A moment hierarchy for spins 5/2 on a polyhedron of 12 triangles, 6 quadrilaterals and 2 hexagons

All 18 sites have spin s = 5/2. H = Σ J Sᵢ·Sⱼ over 36 bonds:
J = 1 on the path 1–2–…–18, 1–7, 1–14, 2–4, 2–14, 3–5, 4–9, 4–13, 5–8, 6–8, 7–14, 8–15, 9–11, 9–18, 10–18, 11–13, 12–16, 13–16, 15–17, 15–18
It has 1.0×10¹⁴ states and 12 site symmetries. Enclose its ground-state energy E₀.

Bounds, including those in the coupled state's steps, are rounded outwards (lower ones down, upper ones up). Gaps and percentages come from the printed bounds.

Luttinger–Tisza. As a matrix, J + diag(μ) ⪰ 0 for μ = 1 on {1,3,6,10,12,17}, 4 on {2,5,7,11,16,18} and 3 on {4,8,9,13,14,15}. Then H + ½Σ μSᵢ² is a sum of squares, and E₀ ≥ −½Σ μ s(s+1) = −½(6×1×8.75 + 6×4×8.75 + 6×3×8.75) ≥ −210.00. With s² instead, unentangled states have ⟨H⟩ ≥ −150.00.

Or split H into solvable pieces and their symmetry images, and add up the minima. S(A) sums the spins on the sites A:
  0.5 S₄·S(2,5,9,13) ≥ −0.5×(5/2)×(10 + 1) = −13.75 [6 images]
  0.5 S₁·S(2,7) ≥ −0.5×(5/2)×(5 + 1) = −7.5; likewise S₃·S(2,5), S₆·S(5,7), S₁₀·S(11,18), S₁₂·S(11,16) and S₁₇·S(16,18)
  0.25 S(1,2,14)² ≥ 0.25×(1/2)×(3/2) = 0.1875 [12 images]
Pairs in several pieces get their full J: 2×0.5 = 1 on 1–2, 1–14, 2–4, 4–9 (and pairs equivalent by symmetry). Subtract the squares' s(s+1) terms, 9×8.75 = 78.75. So E₀ ≥ −6×13.75 − 6×7.5 + 12×0.1875 − 78.75 = −204. Luttinger–Tisza's optimum would make 0.5 S₄·S(2,5,9,13) ≈ −17.5, below its minimum.

From above, couple spins of sizes a and b to c (a ⊗ b → c), step by step. In a coupled state Sᵢ acts as gᵢS(A) (projection theorem), with g = 1 at first. Joining A to B adds the energy K times the product S(A)·S(B), where K = Σ J gᵢgⱼ over the bonds between them:
  Align S(1,6,8,14) to 10: g = 1/4, inner bonds 2×1×6.25 = 12.5.
  Align S(2,5) to 5: g = 1/2.
  Align S(3,4) to 5: g = 1/2, inner bonds 1×6.25 = 6.25.
  Align S(9,10,15,17) to 10: g = 1/4, inner bonds 2×1×6.25 = 12.5.
  Align S(11,16) to 5: g = 1/2.
  Align S(12,13) to 5: g = 1/2, inner bonds 1×6.25 = 6.25.
  S(1,6,8,14) with S₇, 10 ⊗ 5/2 → 15/2: product (63.75 − 110 − 8.75)/2 = −27.5, K = 4×1×(1/4) = 1, energy −27.5; g scales by (110 − 27.5)/63.75 = 22/17 and −5/17.
  S(1,6,7,8,14) with S(3,4), 15/2 ⊗ 5 → 25/2: product (168.75 − 63.75 − 30)/2 = 37.5, K = 0, energy 0; g scales by (63.75 + 37.5)/168.75 = 3/5 and 2/5.
  S(1,3,4,6,7,8,14) with S(2,5), 25/2 ⊗ 5 → 15/2: product (63.75 − 168.75 − 30)/2 = −67.5, K = 4×1×(33/170)×(1/2) + 4×1×(1/5)×(1/2) = 67/85, energy −1809/34; g scales by (168.75 − 67.5)/63.75 = 27/17 and −10/17.
  S(1…8,14) with S(11,16), 15/2 ⊗ 5 → 25/2: product (168.75 − 63.75 − 30)/2 = 37.5, K = 0, energy 0; g scales by (63.75 + 37.5)/168.75 = 3/5 and 2/5.
  S(9,10,15,17) with S₁₈, 10 ⊗ 5/2 → 15/2: product (63.75 − 110 − 8.75)/2 = −27.5, K = 4×1×(1/4) = 1, energy −27.5; g scales by (110 − 27.5)/63.75 = 22/17 and −5/17.
  S(1…8,11,14,16) with S(9,10,15,17,18), 25/2 ⊗ 15/2 → 5: product (30 − 168.75 − 63.75)/2 = −101.25, K = 1×(81/425)×(11/34) + 3×1×(2673/14450)×(11/34) + 4×1×(1/5)×(11/34) > 0.500026, energy < −50.627; g scales by (168.75 − 101.25)/30 = 9/4 and −5/4.
  S(1…11,14…18) with S(12,13), 5 ⊗ 5 → 0: product (0 − 30 − 30)/2 = −30, K = 1×(729/1700)×(1/2) + 4×1×(9/20)×(1/2) + 1×(24057/57800)×(1/2) > 1.32251, energy < −39.675.
So E₀ ≤ 2×12.5 + 2×6.25 − 2×27.5 − 1809/34 − 50.627 − 39.675 < −161.00, with S = 0.

Matrix-product states of spin 0 keeping 10, 30, 100 and 300 multiplets (33 s) certify E₀ ≤ −161.89, −166.40, −166.64 and −166.65. From below, minimize ⟨H⟩ over moments that obey ⟨O†O⟩ ≥ 0 for O in a growing span of operators, and two commutator conditions that any ground state meets. Quadratics are Sᵢ·Sⱼ, Sᵢ×Sⱼ and the symmetric traceless tensors SᵢᵃSⱼᵇ (also with i = j). Gaps are relative to the best trial energy, −166.65:
  the identity and the 18 spins, which is Luttinger–Tisza with the best μ (21 moments, <0.1 s): E₀ ≥ −210.00, gap 26%
  + quadratics on the 36 bonds (252 moments, 0.1 s): E₀ ≥ −168.50, gap 1.1%
  + quadratics on 96 pairs within distance 2 (861 moments, 1 s): E₀ ≥ −167.35, gap 0.42%
  + quadratics on all 153 pairs (1116 moments, 3 s): E₀ ≥ −167.26, gap 0.37%
  + ⟨[H, Sᵢ·Sⱼ×Sₖ]⟩ = 0 (1116 moments, 3 s): E₀ ≥ −167.23, gap 0.35%
  + ⟨[O†, [H, O]]⟩ ≥ 0 (1116 moments, 12 s): E₀ ≥ −167.15, gap 0.30%
So −9.287 ≤ E₀/18 ≤ −9.258. Entanglement gains at least −150 + 166.65 = 16.65, and the enclosure's width, 0.5, is 3.0% of that.

The quadratics gain 42.74 in reaching −167.26. That bound falls to −170.99 (9% of the gain lost) without Sᵢ·Sⱼ, falls to −197.39 (70% of the gain lost) without Sᵢ×Sⱼ and barely changes without the tensors.

Uncertified mean ⟨Sᵢ·Sⱼ⟩ in the last relaxation (trial state in brackets), for 75 of the 153 pairs:
  distance 1: −6.72 (−6.84) on 12 pairs like 1–2, 4.86 (5.50) on 6 pairs like 1–14, −6.19 (−6.34) on 12 pairs like 2–4, −6.91 (−6.91) on 6 pairs like 4–9
  distance 2: 6.00 (6.05) on 6 pairs like 1–3, 4.92 (5.44) on 12 pairs like 1–4, −4.61 (−5.22) on 12 pairs like 1–13
  distance 3: −5.70 (−5.85) on 6 pairs like 1–5
  distance 4: −5.88 (−6.18) on 3 pairs like 1–10
The pieces' gap of 22% arises as the trial state's unrounded correlations give 0.5 S₄·S(2,5,9,13) ≈ −13.25 against −13.75, 0.5 S₁·S(2,7) ≈ −6.84 against −7.5 and 0.25 S(1,2,14)² ≈ 2.7 against 0.1875.

With ⟨H⟩ at most the trial energy, quadratics and commutators certify that in any ground state ⟨Sᵢ·Sⱼ⟩, averaged over the 6 pairs like 1–14, is in [3.44, 5.81], out of [−8.75, 6.25]. Likewise S(S+1) ≤ 31.3, so the total spin is at most 5.